The total spin of the ground state of a Heisenberg magnet on a ring of seven sites

Site i has spin sᵢ and spin vector Sᵢ (ħ = 1). How large can the total spin of a ground state be, and how much does a larger spin cost?
  H = 2S₁·S₂ + 3S₁·S₇ + 3S₂·S₃ + 3S₃·S₄ + 2S₄·S₅ + 3S₅·S₆ + 2S₆·S₇, with all spins 1/2

Bounds are rounded outwards (lower ones down, upper ones up). Percentages come from the rounded numbers as printed.

First take −a + 2b − 2c − d, where a = (1,2)(3,4)(5,6), b = (1,7)(2,3)(5,6), c = (1,7)(3,4)(5,6), d = (1,7)(2,3)(4,5) are products of singlets (↑↓ − ↓↑)/√2, with the free spin up. Between two of them, Sᵢ·Sⱼ is −3/4 or 3/4 times the overlap if their bonds link i to j in an odd or even number of steps, and otherwise 0. So
  ⟨a|H|a⟩ = (3/4)(−2 − 3 − 3) = −6
  ⟨a|b⟩ = −1/4, ⟨a|H|b⟩ = (−3/16)(−2 − 3 − 3 − 3 − 3) = 21/8
  ⟨a|c⟩ = 1/2, ⟨a|H|c⟩ = (3/8)(−2 − 3 − 3 − 3) = −33/8
  ⟨a|d⟩ = 1/8, ⟨a|H|d⟩ = (3/32)(−2 − 3 − 3 − 3 − 2 − 3 + 2) = −21/16
  ⟨b|H|b⟩ = (3/4)(−3 − 3 − 3) = −27/4
  ⟨b|c⟩ = −1/2, ⟨b|H|c⟩ = (−3/8)(−3 − 3 − 3 − 3) = 9/2
  ⟨b|d⟩ = −1/2, ⟨b|H|d⟩ = (−3/8)(−3 − 3 − 2 − 3) = 33/8
  ⟨c|H|c⟩ = (3/4)(−3 − 3 − 3) = −27/4
  ⟨c|d⟩ = 1/4, ⟨c|H|d⟩ = (3/16)(−3 − 3 − 3 − 2 − 3) = −21/8
  ⟨d|H|d⟩ = (3/4)(−3 − 3 − 2) = −6
and ⟨H⟩ = [−6 − 4·(21/8) + 4·(−33/8) + 2·(−21/16) + 4·(−27/4) − 8·(9/2) − 4·(33/8) + 4·(−27/4) + 4·(−21/8) − 6]/[1 − 4·(−1/4) + 4·(1/2) + 2·(1/8) + 4 − 8·(−1/2) − 4·(−1/2) + 4 + 4·(1/4) + 1] = −47/6 ≤ −7.8333.

If the spins of two groups of sites add up to p ≥ q, the scalar product of their spin vectors is at least −q(p + 1). Two groups of sites whose spins add up to p and q have, at total spin S, a scalar product of at least [S(S+1) − p(p+1) − q(q+1)]/2. When a block's field μ equals one of its allowed values of S, S(S+1)/2 − μS is least there. A multiplet of spin 3/2 or more has a member with Σᵢ Sᵢᶻ ≥ 3/2. On it, write H as the sum of the left sides in
  2[S₁·S₂ − (S₁ + S₂)ᶻ] ≥ 2[(2 − 2·(3/4))/2 − 1] = −3/2
  3[S₁·S₇ − (S₁ + S₇)ᶻ] ≥ 3[(2 − 2·(3/4))/2 − 1] = −9/4
  2[S₂·S₃ − (S₂ + S₃)ᶻ] ≥ −3/2
  2[S₃·S₄ − (S₃ + S₄)ᶻ] ≥ −3/2
  2[S₄·S₅ − (S₄ + S₅)ᶻ] ≥ −3/2
  3[S₅·S₆ − (S₅ + S₆)ᶻ] ≥ −9/4
  2[S₆·S₇ − (S₆ + S₇)ᶻ] ≥ −3/2
  (1/3)S₃·(S₂ + S₄) ≥ −(1/3)·(1/2)·2 = −1/3
  (2/3)[S₃·(S₂ + S₄) − (3/2)(S₂ + S₃ + S₄)ᶻ] ≥ (2/3)[(15/4 − 3/4 − 2)/2 − 9/4] = −7/6
  5Σᵢ Sᵢᶻ ≥ 15/2
The shared terms add up: −2 − 3 + 5 = 0 for S₁ᶻ, S₅ᶻ; −2 − 2 − (2/3)·(3/2) + 5 = 0 for S₂ᶻ, S₃ᶻ, S₄ᶻ; −3 − 2 + 5 = 0 for S₇ᶻ, S₆ᶻ; 2 + 1/3 + 2/3 = 3 for S₂·S₃, S₃·S₄. So its energy is at least −6.

Every ground state therefore has spin 1/2, and reaching spin 3/2 costs at least −6 + 47/6 = 11/6 ≥ 1.8333. Numerically (uncertified) the two energies are −7.988 and −4.957, so that is 60% of the true cost.